Weighted clusters for the transverse-field Ising antiferromagnet on a planar tiling (5⁴; 5².8), J = (1, 1, 1), h = 0.6

Spins 1/2 with Pauli matrices X, Y, Z sit on an infinite planar tiling with the polygons (5⁴; 5².8) around its vertices. Its 2D cell has nine sites (A, B1 to B4, C1 to C4), and C3(0,−1) is C3 shifted by (0,−1) cells. Each cell's 14 bonds form three symmetry classes:
class 1, J₁ = 1: B1–C2, B1–C4, B2–C1, B2–C3(0,−1), B3–C1, B3–C2(1,0), B4–C3, B4–C4(1,1) (making octagons)
class 2, J₂ = 1: B1–B2, B3–B4 (making dimers)
class 3, J₃ = 1: A–C1, A–C2, A–C3, A–C4(0,1) (making four-arm stars)
H = Σ J ZᵢZⱼ − h Σ Xᵢ counts each bond once, with h = 0.6. Bound the ground-state energy per site, e.

Bounds are rounded outwards (lower ones down, upper ones up). Unless stated otherwise, gaps and percentages come from the printed numbers.

Let z₁, z₂, z₃ be the means of ⟨ZZ⟩ over each class and x(A), x(B), x(C) those of ⟨X⟩ over each letter's sites. Then e = (8/9)z₁ + (2/9)z₂ + (4/9)z₃ − (1/15)x(A) − (4/15)x(B) − (4/15)x(C). A site's X term anticommutes with its half of its bonds, of norm 2 at an A site, 1.5 at a B site and 1.5 at a C site. Their squares add, so e ≥ −(1/9)√(0.6² + 2²) − (4/9)√(0.6² + 1.5²) − (4/9)√(0.6² + 1.5²) ≥ −1.6681.

Any state bounds e from above. These repeat a unit along the given cell vectors, perhaps with commuting or disjoint gates on top, so that interval arithmetic can evaluate them on the infinite lattice.
optimized unit | repeated by | e ≤
18 unentangled spins | (1,1) (1,−1) | −1.2441
18 spins with 28 commuting gates exp(−iθSᶻSᶻ), one a bond, in local axes | (1,1) (1,−1) | −1.2535
one 15-site and one 3-site cluster | (1,1) (1,−1) | −1.2514
one 15-site and one 3-site cluster joined by four 4-site and one 2-site gate | (1,1) (1,−1) | −1.2540

For Anderson's cluster bound, spread one cell's total couplings, 8 for z₁, 2 for z₂, 4 for z₃, −0.6 for x(A), −2.4 for x(B) and −2.4 for x(C), over the matching terms in a cluster, to make an operator W. Averaged over its symmetry copies, ⟨W⟩ = 9e in the ground state, so e ≥ λ/9 for its lowest eigenvalue λ. The weights can be tuned, and other terms added with weights that cancel over equivalent places, since neither changes that average. These are five of 36 clusters tried with tuned weights, each the best trade-off of bound and simplicity in its size range, except IV, picked as a weaker contrast:
I, a class-1 bond with three of its four neighbours and one further site: B1, C2, B2, A, B3(−1,0), C1
II, a class-2 bond with its four neighbours and two further sites: B1, B2, C1, C2, C4, C3(0,−1), A, A(0,−1)
III, B1 with its three neighbours and six further sites: B1, B2, C2, C4, C1, C3(0,−1), A, A(0,−1), B3(−1,0), B4(−1,−1)
IV, a class-1 octagon with three of its eight neighbours: B1, C2, B3(−1,0), C1(−1,0), B2(−1,0), C3(−1,−1), B4(−1,−1), C4, A, B2, B4(−1,0)
V, a class-2 bond with its four neighbours and six further sites: B1, B2, C1, C2, C4, C3(0,−1), A, A(0,−1), B3, B3(−1,0), B4(0,−1), B4(−1,−1)

The table has certified lower bounds on e, with the number of free weights in brackets. The gap is from a row's best bound to the best trial state's energy, relative to that energy's magnitude, 1.2540.
cluster | sites | bonds by class | equal weights | tuned weights | added pair terms | added three-site terms | gap | seconds
I | 6 | 3+1+2 | −1.3006 | −1.2767 (6) | −1.2663 (21) | −1.2661 (64) | 0.96% | 0.3
II | 8 | 4+1+4 | −1.2627 | none free | none free | none free | 0.69% | <0.1
III | 10 | 6+1+4 | −1.2884 | −1.2580 (6) | −1.2562 (27) | −1.2561 (136) | 0.17% | 21
IV | 11 | 8+2+1 | −1.6265 | −1.6143 (7) | −1.2567 (46) | not run | 0.22% | 8
V | 12 | 8+1+4 | −1.2901 | −1.2561 (2) | −1.2561 (7) | not run | 0.17% | 2
On III, tuned weights close 88% of the gap from −1.2884, added pair terms 5.2% and added three-site terms 0.29%.

Number the sites of III from 1 to 10. Each row's terms share its weight evenly.
for | terms | equal weight | mean in a ground state of that W | tuned weight
z₁ | 1–3, 1–4 | 8/3 | −0.912 | 3.7
z₁ | 2–5, 2–6 | 8/3 | −0.643 | 3.5
z₁ | 3–9, 4–10 | 8/3 | −0.868 | 0.8
z₂ | 1–2 | 2 | −0.881 | 2
z₃ | 3–7, 4–8 | 2 | −0.426 | 2
z₃ | 5–7, 6–8 | 2 | −0.028 | 2
x(A) | 7, 8 | −0.6 | 0.820 | −0.6
x(B) | 1 | −0.6 | 0.178 | −1.2
x(B) | 2 | −0.6 | 0.272 | −1.1
x(B) | 9, 10 | −1.2 | 0.461 | −0.1
x(C) | 3, 4 | −1.2 | 0.274 | −1.5
x(C) | 5, 6 | −1.2 | 0.683 | −0.9
Equal weights let z₁ be −0.912 on 1–3 but −0.643 on the equivalent 2–5. Tuning gives these two terms the weights 1.9 and 1.8, and both means become −0.880 in a mixture of the tuned W's lowest states. With these rounded weights, interval Cholesky factorization proves W ≥ −11.3242, so e ≥ −1.2583. The table's −1.2580 comes from a separate certificate, with the weights tuned to seven decimals.

That optimum still tells apart operators that the lattice makes equivalent. Added terms equalize the sets (a) and (b) in turn, each the best of up to four tried, using two of the 21 further free weights.
set | added terms | mean just before its turn | weight
(a) | Y₃Y₇, Y₄Y₈ | 0.148 | −0.27
(a) | Y₅Y₇, Y₆Y₈ | 0.200 | 0.27
(b) | X₃X₄ | 0.155 | −0.1
(b) | X₅X₆ | 0.232 | 0.1
The twelve earlier weights are now 4.22, 2.43, 1.35, 2, 2, 2, −0.6, −1.26, −0.89, −0.25, −1.75, −0.65. With this rounding, W ≥ −11.3096, so e ≥ −1.2567, a gain of 0.0016. With unrounded weights, the two steps bring 56% and 44% of the gain. The table's −1.2562 comes from a separate certificate, with all 27 free weights tuned to seven decimals.

The best lower bound is the table's entry for III with added three-site terms, whose certificate isn't printed. So −1.2561 ≤ e ≤ −1.2540. Diagonalizing 9 sites with periods (1,0) (0,1) gives an uncertified −1.2202, which the upper bound rules out for the infinite lattice.

Retuning cluster III, without added terms, at other values of h gives these bounds, beside some of its uncertified means:
h | e ≥ | x(A) | x(B) | x(C)
0 | −1.1112 | 0.00 | 0.00 | 0.00
0.2 | −1.1422 | 1.00 | 0.07 | 0.13
0.4 | −1.1908 | 0.98 | 0.15 | 0.26
0.8 | −1.3471 | 0.79 | 0.43 | 0.51
1 | −1.4598 | 0.71 | 0.59 | 0.61
1.4 | −1.7374 | 0.76 | 0.76 | 0.76
Used as a trial state at another h, the original ground state has energy e + (−(1/9)x(A) − (4/9)x(B) − (4/9)x(C))(h − 0.6), which can't be below that row's bound. Since e ≤ −1.2540, h = 0.8 gives (1/9)x(A) + (4/9)x(B) + (4/9)x(C) ≤ (−1.3471 + 1.2540)/(−0.2) ≤ 0.466 and h = 0.4 gives (1/9)x(A) + (4/9)x(B) + (4/9)x(C) ≥ (−1.1908 + 1.2540)/0.2 ≥ 0.316.